Choosing N-representability conditions beyond P, Q and G: 6 electrons in 6 orbitals of the molecule BC=C=O

The molecule C₂H₃BO (SMILES BC=C=O, with its heavy atoms numbered from the left). Bond lengths in Å: B–C2 1.52; C2–C3 1.30; C3–O 1.16; C2–H7 1.08. We keep 6 electrons in 6 localized RHF/cc-pVDZ orbitals, and freeze the other 22. Filled in the mean field: 1 = σ(C2–H7), 2 = σ(B–C2), 3 = π(C2–C3). Empty: 4 = π*(C2–C3–O), 5 = σ*(C2–H7), 6 = σ*(B–C2).

H = Σ h_pq E_pq + ½ Σ (pq|rs)(E_pq E_rs − δ_qr E_ps), where E_pq = a_p†a_q + b_p†b_q, and a and b annihilate up and down electrons. Our bounds are for this finite model, defined by these rounded integrals, with h_pq = h_qp, (pq|rs) = (qp|rs) = (rs|pq) and all others zero. Repulsion integrals under 10 were replaced by their mean field. All energies are in millihartree.
h11 = −2968, h22 = −2987, h33 = −2493, h44 = −1823, h55 = −2075, h66 = −1876, h12 = −119, h15 = −333, h16 = 42, h25 = −47, h26 = 374, h34 = −355, h56 = 27
(11|11) = 681, (11|22) = 409, (11|33) = 401, (11|44) = 349, (11|55) = 638, (11|66) = 384, (22|22) = 660, (22|33) = 432, (22|44) = 358, (22|55) = 419, (22|66) = 576, (33|33) = 449, (33|44) = 420, (33|55) = 395, (33|66) = 392, (44|44) = 507, (44|55) = 341, (44|66) = 323, (55|55) = 652, (55|66) = 393, (66|66) = 554
(12|12) = 19, (13|13) = 22, (14|14) = 16, (15|15) = 151, (16|16) = 16, (23|23) = 37, (24|24) = 18, (25|25) = 21, (26|26) = 121, (34|34) = 100, (35|35) = 14, (36|36) = 15, (45|45) = 12, (46|46) = 10, (56|56) = 18
(11|12) = 22, (11|25) = 24, (11|26) = −97, (11|34) = 88, (22|12) = 17, (22|15) = 101, (22|16) = −21, (22|26) = −56, (22|34) = 92, (33|15) = 82, (33|26) = −74, (33|34) = 34, (33|56) = 12, (44|15) = 69, (44|26) = −69, (44|34) = −48, (44|56) = 12, (55|12) = 18, (55|25) = 19, (55|26) = −104, (55|34) = 91, (66|12) = 13, (66|15) = 94, (66|16) = −17, (66|26) = −28, (66|34) = 85
(12|16) = −15, (12|25) = 17, (12|34) = 16, (12|56) = −14, (13|14) = 17, (13|23) = 11, (13|24) = 10, (13|35) = 15, (13|45) = 13, (14|23) = 12, (14|24) = 10, (14|35) = 12, (14|45) = 12, (15|26) = −42, (15|34) = 30, (16|25) = −13, (16|34) = −10, (16|56) = 14, (23|24) = 23, (23|36) = −10, (23|46) = −14, (24|36) = −10, (24|46) = −12, (25|34) = 10, (25|56) = −17, (26|34) = −32, (35|45) = 12, (36|46) = 10

How cheaply can we bound the energy E of the lowest singlet to within 1? The variational 2-RDM (two-electron reduced density matrix) lower bound, or bootstrap, is a semidefinite program. Its unknowns are the one- and two-body moments (expectation values), and it minimizes ⟨H⟩ under conditions that the true state meets. The moments that it finds, the minimizer, need not be those of any state. They can be taken real, and averaged over spin rotations and the changes of orbitals' signs that leave H unchanged. We start with the sum rules ⟨N⟩ = 6, ⟨E_pq N⟩ = 6⟨E_pq⟩ and ⟨S²⟩ = 0, and with ⟨O†O⟩ ≥ 0 for every O that removes two electrons (the P condition), adds two (Q) or moves one (G). At each step we try further conditions, going on to larger ones, up to a limit, if none gains much. We shortlist them by their results, and from that list keep the cheapest that meets the target, or else the cheapest that gains at least three quarters as much as the best.

For orbital 1, say, α1 = a1†a1, β1 = b1†b1, α1′ = 1 − α1, n1 = E11, m1 = 2 − n1, S1 is its spin, and z1, s1 and d1 project on zero, single and double occupation. A configuration lists the number of electrons in each orbital. The upper bound comes from a truncated configuration-interaction (CI) trial state, here CISD (up to two electrons moved from 222000), at −10330.80. Its main configurations, with their weights rounded down, are 222000 97.5%, 220200 1.0%, 022020 0.65%, 202002 0.36%, 121110 0.10%, 211101 0.10%. We build several such states with the help of full CI, which is affordable here, and pick one with a small error. Full CI also guides the search, by showing how much is left to gain. Numbers are computed in floating point unless they are called proved. Proved bounds are rounded outwards. Unproved energies and gains can be off by 1 in their last digit, as we round them so that they add up. Working uses the printed numbers, an expectation value given without working uses the unrounded moments, and a 0 may be a small number rounded.

Step 1. P, Q and G give −10334.80, which leaves a gap of 4.00. We show a few of the moments, rounded, in units of 10⁻⁵. We mostly pick ones that differ a lot from the trial state's, or that a test below depends on.
moment | meaning | trial state | minimizer
m1m2 | holes in σ(C2–H7) times holes in σ(B–C2) | 109 | 855
m1n4 | holes in σ(C2–H7) times electrons in π*(C2–C3–O) | 142 | 723
m1n5 | holes in σ(C2–H7) times electrons in σ*(C2–H7) | 2817 | 3382
m2n5 | holes in σ(B–C2) times electrons in σ*(C2–H7) | 143 | 779
m3n4 | holes in π(C2–C3) times electrons in π*(C2–C3–O) | 4312 | 5294
E51² | a pair from σ(C2–H7) to σ*(C2–H7) | −15953 | −17594
E62² | a pair from σ(B–C2) to σ*(B–C2) | −11888 | −13829
Against the trial state, the minimizer changes the terms of H that move no electrons by +5.5. Among the others, it saves most on moving a pair from σ(C2–H7) to σ*(C2–H7) (−2.5), then a pair from σ(B–C2) to σ*(B–C2) (−2.3), then a pair from π(C2–C3) to π*(C2–C3–O) (−1.6).
With K = n4 + n5 + n6 electrons excited, ⟨K(K − 1)⟩/⟨K⟩ would be 1 for double excitations alone. It is 0.99 in the trial state and 1.59 in the minimizer, whose excitations come in larger bunches.

Erdahl's T1 condition is ⟨O†O + OO†⟩ ≥ 0 for any sum O of products of three annihilators. The three-body terms cancel. T2 is like T1, but for products of a creator followed by two annihilators. The negative eigenvalues of the whole T1 matrix, over spin orbitals, add up to −6156 in those units, with most weight on products of the orbitals 145 (10%), 134 (9%), 236 (8%) and 135 (7%). Those of T2 add up to −29712, led by 4†34 (3%), 4†26 (3%), 3†15 (3%) and 4†15 (3%).

To find the numbered tests, we scan thousands of simple inequalities at the minimizer, and pick a few that it breaks, favouring short ones with a large estimated gain. For contrast, we sometimes add one that it meets.

(1) This tests the amplitude for moving two electrons from σ(C2–H7) and π*(C2–C3–O) to π(C2–C3) and σ*(C2–H7) with the T1 operators u = a1b4a5, v = a1a4b5 and w = a3a5b5, writing (u,v) for ⟨u†v + vu†⟩.
(u,u) = ⟨α1β4α5 + α1′β4′α5′⟩ = ⟨½ m1 − ¼ m1n4 − ¼ m1n5 + ¼ n4n5 − ⅓ S1·S4 + ⅓ S1·S5 − ⅓ S4·S5⟩ = ½(1734) − ¼(723) − ¼(3382) + ¼(658) − ⅓(41) + ⅓(−62) − ⅓(−30) ≈ −19.1, which is already impossible
(v,v) = ⟨α1α4β5 + α1′α4′β5′⟩ = ⟨½ m1 − ¼ m1n4 − ¼ m1n5 + ¼ n4n5 + ⅓ S1·S4 − ⅓ S1·S5 − ⅓ S4·S5⟩ = ½(1734) − ¼(723) − ¼(3382) + ¼(658) + ⅓(41) − ⅓(−62) − ⅓(−30) ≈ 50
(w,w) = ⟨α3α5β5 + α3′α5′β5′⟩ = ⟨½ m3 + d5 − ½ m3n5⟩ = ½(2756) + 827 − ½(524) = 1943
(u,v) = ⟨−a4†b5†b4a5⟩ = ⟨⅔ S4·S5⟩ = ⅔(−30) = −20
(u,w) = ⟨−a3†b5†b4a1⟩ = ⟨−⅓ E31E54 − ⅙ E51E34⟩ = −⅓(−1687) − ⅙(1018) ≈ 393
(v,w) = ⟨a3†a5†a4a1⟩ = ⟨⅙ E31E54 − ⅙ E51E34⟩ = ⅙(−1687) − ⅙(1018) ≈ −451
For O = 3u − 2v − w, (O,O) = 9(−19.1) + 4(50) + 1943 − 12(−20) − 6(393) + 4(−451) ≈ −1951, which is impossible. The trial state gives 303.

(2) An odd number of electrons in σ(C2–H7), π(C2–C3) and π*(C2–C3–O) leaves a net spin. With Y = m1 + m3 − n4 − 1 and T = S1 + S3 + S4, Y + 2Tz is odd, so its square is at least 1, and averaging over rotations gives 3Y² + 4T² ≥ 3.
⟨Y²⟩ = ⟨1 − m1 − m3 + 3 n4 + 2 z1 + 2 z3 + 2 d4 + 2 m1m3 − 2 m1n4 − 2 m3n4⟩ = 100000 − 1734 − 2756 + 3(2756) + 2(823) + 2(1268) + 2(1276) + 2(585) − 2(723) − 2(5294) = 99648
⟨T²⟩ = ⟨¾ s1 + ¾ s3 + ¾ s4 + 2 S1·S3 + 2 S1·S4 + 2 S3·S4⟩ = ¾(88) + ¾(219) + ¾(203) + 2(−43) + 2(41) + 2(−157) = 64.5
⟨3Y² + 4T² − 3⟩ = 3(99648) + 4(64.5) − 300000 = −798, which is impossible. The trial state gives 430. Mixing in 798/1228 ≈ 65% of the trial state would repair it, so alone it can close at most that much of the gap.

T2′ extends T2 by letting each of its two squares add its own single annihilators, on any of the same orbitals, to O. Braces limit O to some orbitals. Three sets in braces give the orbitals for each of O's three factors. Doublet or quartet limits O to that spin.
A condition's cost is its number of Lagrange multipliers: one for an equation or inequality, and r(r + 1)/2 for each spin block with r rows, which makes 2034 for P, Q and G. Its least eigenvalue is that of its matrix at the current minimizer, in the moments' units, with a row for each distinct product of operators. Its gain is the rise in the bound when we add it and solve again.
To search for good orbitals for a type of condition, we estimate the gains of many choices, solve with up to three of the most promising, and list the best. Other candidates may just take the orbitals of a numbered test. In all we solve with 17 conditions, and list 7.
condition | cost | least eigenvalue | gain
(2) alone | 1 | – | 0.02
T1 on {5}{1,3}{4,5} | 24 | −145 | 0.15
quartet T2 on {1,2,6} | 45 | −70 | 0.10
T2′ on {5,6} | 81 | −45 | 0.03
T2′ on {1,5}†{3,4}{3,4} | 139 | −162 | 0.50
T1 on {1,2,5,6} | 220 | −125 | 1.22
doublet T1 on {1,3}{1,4,5}{2,3,4,5} | 435 | −182 | 1.24
We keep T1 on {1,2,5,6}, and the gap falls to 2.78.

Step 2. The unit is now 10⁻⁴.
moment | meaning | trial state | minimizer
n4 | electrons in π*(C2–C3–O) | 232 | 270
m1n4 | holes in σ(C2–H7) times electrons in π*(C2–C3–O) | 14 | 61
m3n4 | holes in π(C2–C3) times electrons in π*(C2–C3–O) | 431 | 510
E51² | a pair from σ(C2–H7) to σ*(C2–H7) | −1595 | −1698
E62² | a pair from σ(B–C2) to σ*(B–C2) | −1189 | −1318
⟨K(K − 1)⟩/⟨K⟩ is 1.39, against 0.99 in the trial state.

The negative eigenvalues of T1 add up to −387, led by 145 (10%), 236 (9%), 345 (9%) and 134 (8%). Those of T2 add up to −1767, led by 4†34 (4%), 3†34 (4%), 3†15 (3%) and 4†26 (3%).

(3) This tests the amplitude for moving two electrons from σ(C2–H7) and π*(C2–C3–O) to π(C2–C3) and σ*(C2–H7) with the T1 operators u = b1a3a4, v = a1b1a5 and w = a3b3a5.
(u,u) = ⟨β1α3α4 + β1′α3′α4′⟩ = ⟨½ n4 + ¼ m1m3 − ¼ m1n4 − ¼ m3n4 − ⅓ S1·S3 − ⅓ S1·S4 + ⅓ S3·S4⟩ = ½(270) + ¼(54) − ¼(61) − ¼(510) − ⅓(−5) − ⅓(3) + ⅓(−12) ≈ 2.4
(v,v) = ⟨α1β1α5 + α1′β1′α5′⟩ = ⟨½ n5 + z1 − ½ m1n5⟩ = ½(169) + 76 − ½(318) = 1.5
(w,w) = ⟨α3β3α5 + α3′β3′α5′⟩ = ⟨½ n5 + z3 − ½ m3n5⟩ = ½(169) + 127 − ½(55) = 184
(u,v) = ⟨−a1†a5†a4a3⟩ = ⟨−⅙ E13E54 + ⅙ E53E14⟩ = −⅙(−6) + ⅙(−7) ≈ −0.2
(u,w) = ⟨−a5†b3†b1a4⟩ = ⟨−⅓ E31E54 − ⅙ E51E34⟩ = −⅓(−159) − ⅙(112) ≈ 34
(v,w) = ⟨a3†b3†b1a1⟩ = ⟨½ E31²⟩ = ½(39) = 19.5
For O = 4u + 2v − w, (O,O) = 16(2.4) + 4(1.5) + 184 + 16(−0.2) − 8(34) − 4(19.5) ≈ −125, which is impossible. The trial state gives 48. So alone it can close at most 125/173 ≈ 72% of the gap.

We solve with 13 conditions, and list 7.
condition | cost | least eigenvalue | gain
(3) alone | 1 | – | 0.21
T2 on {3,4,5}†{4}{1,3} | 99 | −5.6 | 0.17
T1 on {1,3,4,5} | 220 | −12 | 0.50
quartet T2 on {1,3,4,5} | 300 | −12 | 0.55
T2′ on {3,4}†{1,5}{3,4} | 336 | −18 | 0.37
doublet T1 on {4,5}{1,2,3}{1,3,4,5} | 406 | −12 | 0.61
T1 on {1,3}{1,4,5}{2,3,4,5} | 480 | −14 | 0.64
We keep T1 on {1,3,4,5}, and the gap falls to 2.28.

Step 3. The unit is now 10⁻⁵.
moment | meaning | trial state | minimizer
d6 | σ*(B–C2) doubly occupied | 371 | 477
m2n4 | holes in σ(B–C2) times electrons in π*(C2–C3–O) | 146 | 542
m3n6 | holes in π(C2–C3) times electrons in σ*(B–C2) | 132 | 541
S5·S6 | spin correlation of σ*(C2–H7) and σ*(B–C2) | −49 | −69
E62² | a pair from σ(B–C2) to σ*(B–C2) | −11888 | −13213
⟨K(K − 1)⟩/⟨K⟩ is 1.35, against 0.99 in the trial state.

The negative eigenvalues of T1 add up to −3028, led by 236 (13%), 145 (9%), 246 (7%) and 126 (7%). Those of T2 add up to −14043, led by 4†26 (5%), 4†34 (4%), 3†26 (4%) and 3†34 (4%).

(4) The spin of σ*(B–C2) can't pair fully with σ(B–C2) and σ*(C2–H7) at once. They have spin j ≤ 1, and its product with a spin ½ is at least −(j + 1)/2. So S6·(S2 + S5) ≥ −s6.
⟨s6 + S2·S6 + S5·S6⟩ = 139 + (−93) + (−69) = −23, which is impossible. The trial state gives 67.

(5) This tests the amplitude for moving two electrons from σ(B–C2) and π*(C2–C3–O) to π(C2–C3) and σ*(B–C2) with the T1 operators u = a2b3a6, v = a3b3a4, w = a2b2a4 and x = a1b2a4.
(u,u) = ⟨α2β3α6 + α2′β3′α6′⟩ = ⟨½ n6 + ¼ m2m3 − ¼ m2n6 − ¼ m3n6 − ⅓ S2·S3 + ⅓ S2·S6 − ⅓ S3·S6⟩ = −14, which is already impossible
(v,v) = ⟨α3β3α4 + α3′β3′α4′⟩ = ⟨½ n4 + z3 − ½ m3n4⟩ = 66
(w,w) = ⟨α2β2α4 + α2′β2′α4′⟩ = ⟨½ n4 + z2 − ½ m2n4⟩ = 1533
(x,x) = ⟨α1β2α4 + α1′β2′α4′⟩ = ⟨½ n4 + ¼ m1m2 − ¼ m1n4 − ¼ m2n4 − ⅓ S1·S2 + ⅓ S1·S4 − ⅓ S2·S4⟩ = 1199
(u,v) = ⟨a2†a6†a4a3⟩ = ⟨⅙ E23E64 − ⅙ E63E24⟩ = −2
(u,w) = ⟨a6†b3†b2a4⟩ = ⟨⅓ E32E64 + ⅙ E62E34⟩ = 204
(u,x) = 0
(v,w) = ⟨a3†b3†b2a2⟩ = ⟨½ E32²⟩ = 184
(v,x) = ⟨a3†b3†b2a1⟩ = ⟨½ E31E32⟩ = 205
(w,x) = ⟨−a2†a1β2′ + a2†a1α4⟩ = ⟨−½ m2E21 + ⅙ E21n4 − ⅙ E41E24⟩ = −42
For O = 10u + 4v − 2w − x, (O,O) = 100(−14) + 16(66) + 4(1533) + 1199 + 80(−2) − 40(204) − 20(0) − 16(184) − 8(205) + 4(−42) = −6085, which is impossible. The trial state gives 2957. So alone it can close at most 6085/9042 ≈ 67% of the gap.

(6) Let T = S1 + S2 + S3, the spin of σ(C2–H7), σ(B–C2) and π(C2–C3), and X = s1 − s2 − s3. If just 1 is singly occupied, X = 1 and a spin is left over, so T² ≥ ¾. Otherwise X ≤ 0. So T² ≥ ¾X.
⟨T² − ¾X⟩ = ⟨(3/2) s2 + (3/2) s3 + 2 S1·S2 + 2 S1·S3 + 2 S2·S3⟩ = (3/2)(163) + (3/2)(187) + 2(−72) + 2(−84) + 2(−28) = 157, so it holds. The trial state gives 385.

We can ask that a few orbitals have a positive reduced density matrix, with only the electron numbers and spins that the other orbitals can complete. Its higher moments are new unknowns, shared with any other condition on those orbitals. A density matrix has a row for each allowed state. Higher moments are chosen to make the least eigenvalue as large as possible, even where kept conditions share them.
We solve with 17 conditions, and list 9.
condition | cost | least eigenvalue | gain
(5) alone | 1 | – | 0.12
quartet T2 on {2,5,6} | 45 | −16 | 0.03
(4) for every choice of orbitals | 60 | – | 0.02
density matrix of {2,5,6} | 105 | −1.6 | 0.06
doublet T1 on {2,3}{4,6}{2,3,4,6} | 136 | −79 | 0.34
T2′ on {4,6}†{6}{2,3} | 146 | −44 | 0.06
T1 on {2,3,4,6} | 220 | −85 | 0.37
T1 on {1,3}{1,4,5}{2,3,4,5} | 480 | −56 | 0.14
T2 on {1,3,4,6}†{2,6}{4,6} | 484 | −89 | 0.21
We keep doublet T1 on {2,3}{4,6}{2,3,4,6}, and the gap falls to 1.94.

Step 4.
moment | meaning | trial state | minimizer
n4 | electrons in π*(C2–C3–O) | 2321 | 2643
m1n4 | holes in σ(C2–H7) times electrons in π*(C2–C3–O) | 142 | 450
m3n4 | holes in π(C2–C3) times electrons in π*(C2–C3–O) | 4312 | 4906
m3n5 | holes in π(C2–C3) times electrons in σ*(C2–H7) | 131 | 415
E51² | a pair from σ(C2–H7) to σ*(C2–H7) | −15953 | −16630
Against the trial state, the minimizer changes the terms of H that move no electrons by +3.57. Among the others, it saves most on moving a pair from σ(C2–H7) to σ*(C2–H7) (−1.02), then a pair from σ(B–C2) to σ*(B–C2) (−0.98), then a pair from π(C2–C3) to π*(C2–C3–O) (−0.85).
⟨K(K − 1)⟩/⟨K⟩ is 1.29, against 0.99 in the trial state.

The negative eigenvalues of T1 add up to −2337, led by 145 (10%), 236 (9%), 246 (8%) and 344 (7%). Those of T2 add up to −10731, led by 3†26 (5%), 3†15 (5%), 4†26 (4%) and 4†34 (4%).

(7) This tests the amplitude for moving two electrons from σ(C2–H7) and σ*(C2–H7) to σ(B–C2) and σ*(B–C2) with the T1 operators u = a1a3b5, v = a2a3b6 and w = a3b3a4.
(u,u) = ⟨α1α3β5 + α1′α3′β5′⟩ = ⟨½ n5 + ¼ m1m3 − ¼ m1n5 − ¼ m3n5 + ⅓ S1·S3 − ⅓ S1·S5 − ⅓ S3·S5⟩ = 54
(v,v) = ⟨α2α3β6 + α2′α3′β6′⟩ = ⟨½ n6 + ¼ m2m3 − ¼ m2n6 − ¼ m3n6 + ⅓ S2·S3 − ⅓ S2·S6 − ⅓ S3·S6⟩ = 55
(w,w) = ⟨α3β3α4 + α3′β3′α4′⟩ = ⟨½ n4 + z3 − ½ m3n4⟩ = 42
(u,v) = ⟨a2†b6†b5a1⟩ = ⟨⅓ E21E65 + ⅙ E61E25⟩ = 38
(u,w) = ⟨a1†b5†b3a4⟩ = ⟨⅙ E13E54 + ⅓ E53E14⟩ = −31
(v,w) = ⟨a2†b6†b3a4⟩ = ⟨⅙ E23E64 + ⅓ E63E24⟩ = 36
For O = u − v + w, (O,O) = 54 + 55 + 42 − 2(38) + 2(−31) − 2(36) = −59, which is impossible. The trial state gives 54. So alone it can close at most 59/113 ≈ 52% of the gap.

We solve with 36 conditions, and list 12. From a long list like this one we also drop some at random, but never the best of all.
condition | cost | least eigenvalue | gain
(7) alone | 1 | – | 0.03
T2′ on {1,2} | 81 | 52 | 0.00
T1 on {3}{1,2,3}{4,5,6} | 141 | −28 | 0.08
T1 on {2,3,4,6} | 220 | −5.8 | 0.03
quartet T2 on {1,2,3,4} | 300 | −46 | 0.08
doublet T1 on {3,4}{1,2,4,6}{1,2,4,6} | 406 | −81 | 0.25
T2′ on {1,4,6}†{2,4}{4,6} | 480 | −29 | 0.04
T1 on {1,2,3,4,6} | 875 | −87 | 0.33
quartet T2 on {1,2,4,5,6} | 1275 | −51 | 0.33
all of T1 | 2695 | −105 | 0.89
T2′ on {1,2,3,4,6}†{2,4}{2,3,4,6} | 2810 | −59 | 0.12
T2′ on {1,2,5,6} | 2928 | −41 | 0.16
The last addition has cut the gain of T1 on {2,3,4,6} from 0.37 to 0.03. We keep all of T1, and the gap falls to 1.05.

Step 5. The unit is now 10⁻⁴.
moment | meaning | trial state | minimizer
m3 | holes in π(C2–C3) | 231 | 252
n4 | electrons in π*(C2–C3–O) | 232 | 253
m3n4 | holes in π(C2–C3) times electrons in π*(C2–C3–O) | 431 | 468
E43² | a pair from π(C2–C3) to π*(C2–C3–O) | −1986 | −2071
E51² | a pair from σ(C2–H7) to σ*(C2–H7) | −1595 | −1653

The negative eigenvalues of T2 add up to −95, led by 4†34 (9%), 3†34 (5%), 1†15 (4%) and 5†15 (4%).

We solve with 8 conditions, and list 3.
condition | cost | least eigenvalue | gain
quartet T2 on {1,2,3,6} | 300 | −0.19 | 0.00
T2′ on {1,2,5,6} | 2928 | −0.99 | 0.02
T2′ on {1,2,3,5,6}†{5,6}{1,2,3,4,5,6} | 7363 | −2.8 | 0.09
We keep T2′ on {1,2,3,5,6}†{5,6}{1,2,3,4,5,6}, and the gap falls to 0.96.

These five additions cost 10634, and meet the target. Leaving out each addition in turn would lose 0.00, 0.00, 0.00, 0.44 and 0.09. So T1 on {1,2,5,6}, the costliest that the target can spare, could now be dropped, which would save 220 and leave a gap of 0.96. For comparison, P, Q and G would leave 1.05 with all of T1 at a cost of 2695, or 0.70 with all of T2′ at a cost of 30201.

For the conditions that we kept, the Lagrange multipliers write H as a constant plus terms with nonnegative expectation values (a sum-of-squares certificate, too long to print). Rounding them and the trial state, checking in exact arithmetic and rounding the result outwards proves −10331.76 ≤ E ≤ −10330.80.
Evaluating the certificate in the trial state shows where the remaining gap is, rounded so as to add up: 0.13 in P, 0.09 in Q, 0.53 in G, 0.11 in all of T1 and 0.10 in T2′ on {1,2,3,5,6}†{5,6}{1,2,3,4,5,6}. The other conditions have under 0.01 each. Full CI gives −10331.48, so 0.68 of the gap is the trial state's own error.